Lowest level of an undecomino with repulsive and attractive walls

· A B ·
C D E F
G H I ·
J K · ·

In the union of these 11 unit squares, a particle has the energy ∫|∇ψ|² + ∮αψ², so that ∂ψ/∂n + αψ = 0 on the boundary. Here α = −1 along the left of CGJ, the bottom of I and the bottom of F; and α = 3 on every other wall. Bound the lowest eigenvalue λ, in the continuum, and decide its sign. How does λ respond to a change of one wall?

Bounds are rounded outwards (lower ones down, upper ones up). Gaps come from the printed numbers.

A constant ψ gives λ ≤ (3×11 − 1×5)/11 = 28/11. Along a straight run of squares, the energy per unit probability is at least the lowest level of an interval with the same length and end coefficients.

direction | runs | length | α at the ends | level ≥
along x | AB | 2 | 3, 3 | 1.421
along x | CDEF | 4 | −1, 3 | −1.000
along x | GHI | 3 | −1, 3 | −0.995
along x | JK | 2 | −1, 3 | −0.961
along y | ADHK | 4 | 3, 3 | 0.455
along y | BEI | 3 | −1, 3 | −0.995
along y | CGJ | 3 | 3, 3 | 0.741
along y | F | 1 | −1, 3 | −0.610

No square's two runs are cheaper than E's, so slicing gives λ ≥ −1.995.

From above, try a piecewise bilinear ψ with these corner values:

 ·  0  0  0  ·
 5  2  1  0  0
17  6  2  1  0
17  6  2  1  ·
 5  2  0  ·  ·

Summed over A to K, ∫|∇ψ|² = (16 + 4 + 742 + 84 + 12 + 4 + 726 + 96 + 6 + 742 + 112)/6 = 424 and ∫ψ² = (28 + 4 + 2380 + 312 + 42 + 4 + 5124 + 624 + 84 + 2380 + 280)/36 = 1877/6. The integral of ψ² is 1673/3 where α = −1 and 31 where α = 3. So λ ≤ −244/1877 ≤ −0.1299.

Hersch's method gives each shared edge its own number p, and adds p∫ψ² over that edge to the energy on one side and −p∫ψ² on the other, which changes nothing in total. Each square then separates into intervals with these Robin coefficients at their ends (α at walls), and λ is at least the lowest square's level. The table gives each interval's two coefficients and its ground state, with rounded constants and coordinates measured within the square, and adds up the exact levels, each rounded down.

square | x ends: ground state | y ends: ground state | level ≥
A | (3, 0.695): sin(1.53x + 0.47) | (−1.655, 3): sinh(1.62(1−y) + 0.60) | 2.331 − 2.613 = −0.282
B | (−0.695, 3): sin(0.352(1−x) + 0.12) | (−0.92, 3): sinh(0.637(1−y) + 0.22) | 0.123 − 0.406 = −0.283
C | (−1, 0.811): cosh(1.03(1−x) + 1.1) | (−0.374, 3): sin(0.884(1−y) + 0.29) | −1.063 + 0.781 = −0.282
D | (−0.811, 0.783): cosh(0.818(1−x) + 1.9) | (−0.415, 1.655): sin(0.623(1−y) + 0.36) | −0.669 + 0.388 = −0.281
E | (−0.783, 0.601): cosh(0.832(1−x) + 0.91) | (−0.213, 0.92): cos(0.641y + 0.32) | −0.693 + 0.411 = −0.282
F | (−0.601, 3): sin(0.573(1−x) + 0.19) | (−1, 3): sinh(0.781(1−y) + 0.27) | 0.327 − 0.610 = −0.283
G | (−1, 0.963): cosh(1.01(1−x) + 1.9) | (0.404, 0.374): cos(0.854y − 0.44) | −1.012 + 0.729 = −0.283
H | (−0.963, 0.233): cosh(1.11(1−x) + 0.21) | (0.628, 0.415): cos(0.975y − 0.57) | −1.233 + 0.950 = −0.283
I | (−0.233, 3): sin(1.02(1−x) + 0.33) | (−1, 0.213): cosh(1.15(1−y) + 0.19) | 1.037 − 1.319 = −0.282
J | (−1, 0.978): cosh(1.00(1−x) + 2.2) | (3, −0.404): sin(0.851y + 0.28) | −1.007 + 0.724 = −0.283
K | (−0.978, 3): sinh(0.743(1−x) + 0.25) | (3, −0.628): sin(0.520y + 0.17) | −0.553 + 0.270 = −0.283

Hence λ ≥ −0.283, set by B, F, G, H, J and K. Subdividing tightens this. Each row below uses the optimal p on its grid for the lower bound, and Rayleigh–Ritz with piecewise biquadratic functions for the upper one. The best trial state's kinetic energy is 1.46. Graded parts grow as 1:3:5:… from both ends.

parts per side | numbers p | functions | lower | upper | gap/kinetic energy | time
1 | 14 | 61 | −0.282 | −0.263 | 1.3% | 9 ms
2 equal | 72 | 209 | −0.2749 | −0.2675 | 0.51% | 20 ms
4 graded | 320 | 769 | −0.2707 | −0.2687 | 0.14% | 50 ms
8 graded | 1344 | 2945 | −0.26950 | −0.26899 | 0.035% | 0.2 s
16 graded | 5504 | 11521 | −0.26916 | −0.26903 | 0.0089% | 0.7 s

The attraction pulls λ below zero, which the bilinear trial state is the first to prove.

With a single wall changed, the same two methods give these enclosures of λ, for seven of the twelve walls.

wall | α | lower | upper
left of CGJ | −1 → 0 | 0.7580 | 0.7601
bottom of I | −1 → 0 | −0.2568 | −0.2566
bottom of F | −1 → 0 | −0.2681 | −0.2678
top of F | 3 → 0 | −0.2707 | −0.2704
left of A | 3 → 0 | −0.2786 | −0.2783
right of B | 3 → 0 | −0.2706 | −0.2703
top of C | 3 → 0 | −0.6896 | −0.6888